Sturmian bounds for LiHe₂H₄¹⁰⁺ as a piece of the simple cubic lattice

Nuclei 1–7, of charges 2, 1, 1, 3, 1, 2, 1, are fixed at (0,0,1), (0,1,1), (1,0,0), (1,1,0), (1,1,1), (2,0,1) and (2,1,1), in units of 0.8. An electron in ℝ³, at distances r₁, …, r₇ from them, has H = −½Δ − 2/r₁ − 1/r₂ − 1/r₃ − 3/r₄ − 1/r₅ − 2/r₆ − 1/r₇ in atomic units. We enclose its ground energy E.

Bounds are rounded outwards (lower ones down, upper ones up), and the ratios Mv/v up for E's lower bound and down for its upper one. Gaps and percentages of −E come from the printed bounds.

The point group Cs makes the sites within {1,6} and {2,7} equivalent. The table gives the distances Rᵢⱼ, the potential of the other charges Zⱼ, and ⟨H⟩ (rounded up) in each nucleus's own 1s orbital. Distances, overlaps and matrices are shown rounded, but used unrounded.
site | to 1 | to 2 | to 3 | to 4 | to 5 | to 6 | to 7 | Σ Zⱼ/Rᵢⱼ | 1s energy
1 | 0 | 0.8 | 1.13 | 1.39 | 1.13 | 1.6 | 1.79 | 6.99 | −8.75
2 | 0.8 | 0 | 1.39 | 1.13 | 0.8 | 1.79 | 1.6 | 8.87 | −7.15
3 | 1.13 | 1.39 | 0 | 0.8 | 1.13 | 1.13 | 1.39 | 9.61 | −7.55
4 | 1.39 | 1.13 | 0.8 | 0 | 0.8 | 1.39 | 1.13 | 7.15 | −11.5
5 | 1.13 | 0.8 | 1.13 | 0.8 | 0 | 1.13 | 0.8 | 10.7 | −7.91
Site 4 gives E ≤ −11.5, and merging all 11 units of charge gives E ≥ −60.5.

In the inner product of −½Δ + k²/2, k/rᵢ = Σₙ Pᵢₙ/n, where Pᵢₙ projects on the n² Sturmians of shell n about site i (hydrogen orbitals, all with exponent k). So H ≥ −k²/2 exactly when K = Σ ZᵢPᵢₙ/n is at most k (Birman–Schwinger). Past shell N, replacing 1/n by 1/(N+1) raises K and gives a lower bound on E, while replacing it by 0 gives an upper bound. As Σₙ Pᵢₙ = 1, either leaves a finite matrix.

For N = 1, K ≤ 5.5 + ½Σ ZᵢPᵢ₁, and that sum's nonzero eigenvalues are those of Mᵢⱼ = S(Rᵢⱼ)Zⱼ, with the overlap S(R) = (1+kR)e^(−kR). For a positive v, the top one lies between the least and greatest (Mv)ᵢ/vᵢ (Collatz–Wielandt). At k = 7.1, S(0.8) = 0.023, S(1.13) = 0.0029, S(1.39) = 0.00058 and the rest are under 0.0005. Here are M, with its columns summed over equivalent sites, and a v:
M | 1,6 | 2,7 | 3 | 4 | 5 | v | Mv/v
1 | 2.000 | 0.023 | 0.003 | 0.002 | 0.003 | 1 | 2.031
2 | 0.046 | 1.000 | 0.001 | 0.009 | 0.023 | 1 | 1.079
3 | 0.012 | 0.001 | 1 | 0.068 | 0.003 | 1 | 1.085
4 | 0.002 | 0.006 | 0.023 | 3 | 0.023 | 1 | 3.054
5 | 0.012 | 0.046 | 0.003 | 0.068 | 1 | 1 | 1.129
So K ≤ 5.5 + 3.054/2 ≤ 7.1, and E ≥ −25.205.
For the upper bound, K ≥ Σ ZᵢPᵢ₁. At k = 3.3, S(0.8) = 0.260, S(1.13) = 0.113, S(1.39) = 0.058, S(1.6) = 0.032 and S(1.79) = 0.019. Here are M, with its columns summed over equivalent sites, and a v:
M | 1,6 | 2,7 | 3 | 4 | 5 | v | Mv/v
1 | 2.064 | 0.279 | 0.113 | 0.173 | 0.113 | 2 | 3.372
2 | 0.557 | 1.032 | 0.058 | 0.340 | 0.260 | 2 | 3.423
3 | 0.453 | 0.115 | 1 | 0.779 | 0.113 | 3 | 3.569
4 | 0.230 | 0.226 | 0.260 | 3 | 0.260 | 8 | 3.308
5 | 0.453 | 0.520 | 0.113 | 0.779 | 1 | 3 | 3.839
So K reaches 3.308 ≥ 3.3, and E ≤ −5.445.

More shells, with k tuned, give these bounds in interval arithmetic. Only functions invariant under Cs are needed, as the ground state is positive.
N | functions | tail 11/(N+1) | lower | upper | gap/(−E) | time
1 | 5 | 11/2 | −24.6 | −5.5 | 159% | 30 ms
2 | 22 | 11/3 | −16.3 | −7.9 | 70% | 20 ms
3 | 58 | 11/4 | −13.5 | −10.0 | 29% | 20 ms
4 | 120 | 11/5 | −12.6 | −11.2 | 12% | 30 ms
6 | 350 | 11/7 | −12.23 | −11.88 | 2.9% | 0.1 s
8 | 768 | 11/9 | −12.15 | −11.99 | 1.3% | 0.5 s
11 | 1870 | 11/12 | −12.113 | −12.047 | 0.55% | 3.2 s
From N = 6 to 11 the gap falls like N^−2.8. The upper bound passes site 4's −11.5 by N = 6. An uncertified Ritz calculation in 364 Gaussians gives −12.087.

A cut only misprices the weight beyond it. Here, uncertified, are the N = 11 trial state's weights ⟨Pᵢₙ⟩ in percent, the Gaussians' ⟨1/rᵢ⟩ = −∂E/∂Zᵢ, and the same derivative of the N = 2 lower bound.
site | n=1 | 2 | 3 | 4 | 5 | 6 | n>6 | ⟨1/rᵢ⟩ | at N=2
1 | 1.8 | 6.9 | 20.0 | 31.5 | 21.7 | 6.2 | 11.9 | 0.852 | 1.84
2 | 2.5 | 12.8 | 30.2 | 31.7 | 12.2 | 3.1 | 7.5 | 0.989 | 1.84
3 | 8.3 | 29.9 | 39.4 | 14.5 | 2.7 | 1.7 | 3.5 | 1.33 | 1.93
4 | 62.8 | 26.0 | 8.9 | 1.7 | 0.2 | 0.2 | 0.2 | 2.63 | 5.48
5 | 13.4 | 35.1 | 33.8 | 9.6 | 3.2 | 1.5 | 3.4 | 1.48 | 1.93
So ⟨−½Δ⟩ ≈ −12.09 + 4×0.852 + 2×0.989 + 1.33 + 3×2.63 + 1.48 ≈ 4.0. Cutting only some sites from 8 shells to 2 drops the lower bound from −12.15 to −14.02 for {1,6} (16% of −E), −12.71 for {2,7} (4.6%), −12.27 for {3} (1.0%), −12.26 for {5} (0.91%) and −12.18 for {4} (0.25%).

Changing the charge of {4}, at N = 8:
charge | E
0.75 | [−8.403, −8.371]
1.5 | [−9.300, −9.271]
2.25 | [−10.459, −10.410]
3 | [−12.15, −11.99]
3.75 | [−14.58, −14.17]
4.5 | [−17.72, −16.94]
E is concave in it, with slope −⟨1/r₄⟩. So the chords from 3 to 2.25 and 3.75 prove 2.0 ≤ ⟨1/r₄⟩ ≤ 3.46.